Barta's bound for the Heisenberg model on a 20-site fragment of the honeycomb lattice

For 20 spins 1/2, H = Σ Sᵢ·Sⱼ over 23 bonds: 1–3, 2–4, 3–4, 3–6, 4–7, 5–6, 5–9, 6–10, 7–8, 7–11, 8–12, 9–13, 10–11, 10–14, 11–15, 12–16, 13–14, 13–17, 14–18, 15–16, 15–19, 16–20, 18–19. Bound the lowest energy E with total Sᶻ = 0, and the step from E to the lowest energy with Sᶻ = 1.

Bounds are rounded outwards (lower ones down, upper ones up) unless marked “about”. Errors and the step's range come from the printed bounds.

Rotating the sublattice {1,4,6,8,9,11,14,16,17,19} by π about z (Marshall) makes every exchange element −1/2, so E ≥ min Hψ/ψ for any ψ > 0 on the 184,756 configurations with 10 spins down. By Lieb–Mattis the ground state has spin (10 − 10)/2 = 0, so E is its energy. If a counts antiparallel bonds, ψ = 1 has Hψ/ψ = 5.75 − a. As a is at most 23 and averages 23×2×10×10/(20×19) = 230/19, −17.25 ≤ E ≤ −6.355.

Take ψ = tᵃ with t = 1.34. Exchanging an antiparallel bond's spins adds −½t^(the change in a) to the diagonal energy. The worst configuration at each a:
a | configurations | down spins of the worst | Hψ/ψ
23 | 2 | {1,4,6,8,9,11,14,16,17,19} | −5.75 − ½(7t⁻² + 6t⁻³ + 10t⁻⁴) ≥ −10.497
21 | 28 | {2,3,6,8,9,11,14,16,17,19} | −4.75 − ½(3 + 2t⁻¹ + 7t⁻² + 4t⁻³ + 5t⁻⁴) ≥ −10.553
20 | 66 | {1,4,6,8,9,11,14,15,16,17} | −4.25 − ½(t³ + 1 + 2t⁻¹ + 7t⁻² + 3t⁻³ + 6t⁻⁴) ≥ −10.203
19 | 490 | {1,4,6,8,9,10,15,16,17,18} | −3.75 − ½(5 + 6t⁻¹ + 7t⁻² + t⁻⁴) ≥ −10.594
18 | 1034 | {2,3,6,8,9,11,14,15,16,17} | −3.25 − ½(t³ + 5 + 4t⁻¹ + 5t⁻² + t⁻³ + 2t⁻⁴) ≥ −10.356
17 | 3832 | {1,2,6,8,9,10,11,16,17,19} | −2.75 − ½(t⁴ + t² + 5 + 3t⁻¹ + 4t⁻² + 2t⁻³ + t⁻⁴) ≥ −10.564
16 | 7746 | {1,2,5,6,7,8,13,14,15,16} | −2.25 − ½(2t + 12 + 2t⁻¹) ≥ −10.337
15 | 14,900 | {3,4,5,7,8,13,14,15,16,18} | −1.75 − ½(t⁴ + 2t² + 7 + 4t⁻¹ + t⁻²) ≥ −10.429
14 | 23,412 | {1,2,5,8,10,11,13,14,15,16} | −1.25 − ½(2t³ + 4t² + 2 + 4t⁻¹ + 2t⁻²) ≥ −10.297
13 | 28,324 | {1,4,5,7,9,11,15,16,17,18} | −0.75 − ½(t⁴ + 2t³ + 4t + 5 + t⁻²) ≥ −10.227
12 | 30,866 | {1,2,8,9,10,11,13,14,15,16} | −0.25 − ½(t⁴ + 2t³ + 5t² + 1 + 2t⁻¹ + t⁻²) ≥ −10.282
11 | 28,312 | {1,3,4,7,9,12,13,14,16,18} | 0.25 − ½(2t⁴ + 6t² + 2 + t⁻¹) ≥ −9.735
10 | 20,900 | {1,2,9…16} | 0.75 − ½(2t⁴ + 2t³ + 6t²) ≥ −10.268
9 | 13,864 | {1,2,10…17} | 1.25 − ½(2t⁴ + 3t³ + 4t²) ≥ −9.175
8 | 7062 | {1,3,4,7,9,11,13,15,17,19} | 1.75 − ½(4t⁴ + t³ + 3t²) ≥ −8.595
7 | 2746 | {2,4,5,7,9,11,13,15,17,19} | 2.25 − ½(4t⁴ + 2t³ + t²) ≥ −7.503
6 | 958 | {2,4,7,8,10…14,17} | 2.75 − ½(3t⁴ + 3t³) ≥ −5.696
5 | 164 | {1,3,5,6,10,11,14,15,18,19} | 3.25 − ½(4t⁴ + t²) ≥ −4.097
4 | 48 | {5,6,9,10,11,13,14,15,18,19} | 3.75 − ½(3t⁴ + t²) ≥ −1.985
3 | 2 | {1,3,5,6,9,10,13,14,17,18} | 4.25 − ½(2t⁴ + t²) ≥ 0.128
So E ≥ −10.594. Raising t worsens the row a = 17, and lowering it a = 19. Numerically, those values of a hold 20% and 18% of the true state's weight.

For comparison, H is the sum of the stars of 1, 2 and 3 bonds around {1,4,6,8,9,11,14,16,17,19}, with the minima −(1 + 2)/4, −(2 + 2)/4 and −(3 + 2)/4, so E ≥ −2×0.75 − 3×1 − 5×1.25 = −10.75.

The eigenvector certifies −9.30281 ≤ E ≤ −9.30280. Barta's and Rayleigh's bounds, each optimized, with parameters counted after symmetry and errors relative to that upper end:
  tᵃ (1 parameter, 0.3 s): −10.574 (14%) and −8.795 (5.5%)
  a factor per bond (13 parameters, 0.5 s): −10.184 (9.5%) and −9.014 (3.1%)
  + pairs at distance 2 (31 parameters, 1 s): −10.067 (8.2%) and −9.109 (2.1%)
  + all pairs (90 parameters, 15 s): −9.711 (4.4%) and −9.227 (0.81%)
Rayleigh's best t is about 1.555, and at its unrounded value Barta's bound is about −16.1.

With 9 spins down, such functions give [−9.609, −9.068]. So by them alone the singlet–triplet gap lies between −9.609 + 9.227 = −0.382 and −9.068 + 9.711 = 0.643, which doesn't even show its sign. That sector's eigenvector certifies [−9.13644, −9.13643], and the two eigenvectors narrow the difference to [0.16636, 0.16638].